How low can the lattice energy of rigid-ion Al₂MoO₆ be, over all crystal structures?

Ions are modelled as classical hard spheres with central point charges: Al³⁺ of radius 0.55 Å, Mo⁶⁺ of radius 0.45 Å and O²⁻ of radius 1.4 Å. Two ions that don't overlap have the energy Z_i Z_j/r, with r in Å, so the unit is e²/(4πε₀ Å), about 14.4 eV. The radii only define a model, which needn't reproduce a real compound. Bound E₀, the infimum of the Ewald energy per formula unit over all periodic arrangements with the composition Al₂MoO₆, at any density and with any cell.

Bounds are rounded outwards (lower ones down, upper ones up), and the separate crystals' energies up. Gaps come from the printed bounds, as does the final percentage saved, which is rounded up.

Onsager spreads each charge over its ion's surface. By Newton's theorem no pair energy changes, and the total with the self-energies Z²/(2R) is a nonnegative field energy. So E₀ ≥ −(18/0.55 + 36/0.45 + 24/1.4)/2 ≈ −(32.7273 + 80 + 17.1429)/2 ≥ −65.0. Shells of like sign may overlap, since that only lowers their repulsion. So the cations' shells can grow by δ if the anions' shrink by δ. The best δ solves 18/(0.55 + δ)² + 36/(0.45 + δ)² = 24/(1.4 − δ)², and δ = 0.65 gives E₀ ≥ −(18/1.2 + 36/1.1 + 24/0.75)/2 ≈ −(15 + 32.7273 + 32)/2 ≥ −39.87.

The contact distances are Al–Al 1.1, Al–Mo 1, Al–O 1.95, Mo–Mo 0.9, Mo–O 1.85, O–O 2.8, and the radius ratios are 0.39 and 0.32. Each structure type (or its antitype) below has its free parameters tuned within a range and is shrunk until ions touch. Only the nearest shells are listed.
type | O around Al | O around Mo | touching, to 0.5% | volume (Å³) | E, at most
K₂PtCl₆ | 12 at 2.88, 12 at 4.94 | 6 at 1.98, 24 at 4.58 | O–O | 135 | −26.49
The first is Fm-3m with a = 8.148, Al at (1/4, 1/4, 1/4), Mo at (0, 0, 0), O at (0.243, 0, 0). Separate crystals, Al₂O₃ (corundum type, −12.395) + MoO₃ (ReO₃ type, −18.089), give −30.48, which is lower.
The K₂PtCl₆ type lies 13.38 above the better smearing bound. No shells overlap in it, so all of that is field energy.

More generally, replace each pair energy by a smooth h_ij(r) that is no larger beyond contact. If the matrix of Fourier transforms ĥ_ij(k) is positive semidefinite, the sum of h over all pairs and self-pairs is a sum of squares over k, so E₀ ≥ −[2h_AlAl(0) + h_MoMo(0) + 6h_OO(0)]/2. A semidefinite program takes h_ij as a Gaussian-smoothed pair energy plus a polynomial in r² times a Gaussian, and interval arithmetic verifies it. Its dual is the relaxed optimum, a set of neighbour shells (uncertified, and counted only above 0.02 neighbours) that no crystal need have. Gaps are relative to the best lattice energy found.
method | O touching Al | O touching Mo | h_AlAl(0), h_MoMo(0), h_OO(0) | lower bound | gap | seconds (per Gaussian width)
ionic radii | – | – | 16.364, 80.000, 2.857 | −65.0 | 113% | –
shifted radii | – | – | 7.500, 32.727, 5.333 | −39.87 | 31% | –
degree 3 | 4.88 | 9.04 | 5.711, 24.322, 5.198 | −33.47 | 9.8% | 0.2
degree 7 | 3.8 | 7.61 | 5.503, 23.428, 5.088 | −32.49 | 6.6% | 0.7
degree 15 | 3.75 | 7.55 | 5.492, 23.384, 5.078 | −32.42 | 6.4% | 2.1
degree 23 | 3.75 | 7.55 | 5.492, 23.385, 5.077 | −32.42 | 6.4% | 3.4
So −32.42 ≤ E₀ ≤ −30.48.

nearest shells | relaxed optimum | K₂PtCl₆ type
Al around Al | 4.19 at 3.68, 5.27 at 4.52 | 6 at 4.07, 12 at 5.76
Mo around Al | 2.43 at 3.59, 1.75 at 6.32 | 4 at 3.53, 12 at 6.76
O around Al | 3.75 at 1.95, 13.9 at 3.89 | 12 at 2.88, 12 at 4.94
Mo around Mo | 6.71 at 3.49, 5.61 at 4.31 | 12 at 5.76, 6 at 8.15
O around Mo | 7.55 at 1.85, 29.8 at 3.80 | 6 at 1.98, 24 at 4.58
O around O | 12.4 at 2.80, 12.5 at 4.24 | 4 at 2.80, 4 at 2.96
Without the hard cores between like charges, the bound falls to −35.73, and the optimum has O–O pairs at 2.01.

So forming Al₂MoO₆ from the separate crystals above can save at most 6.4% of their lattice energy.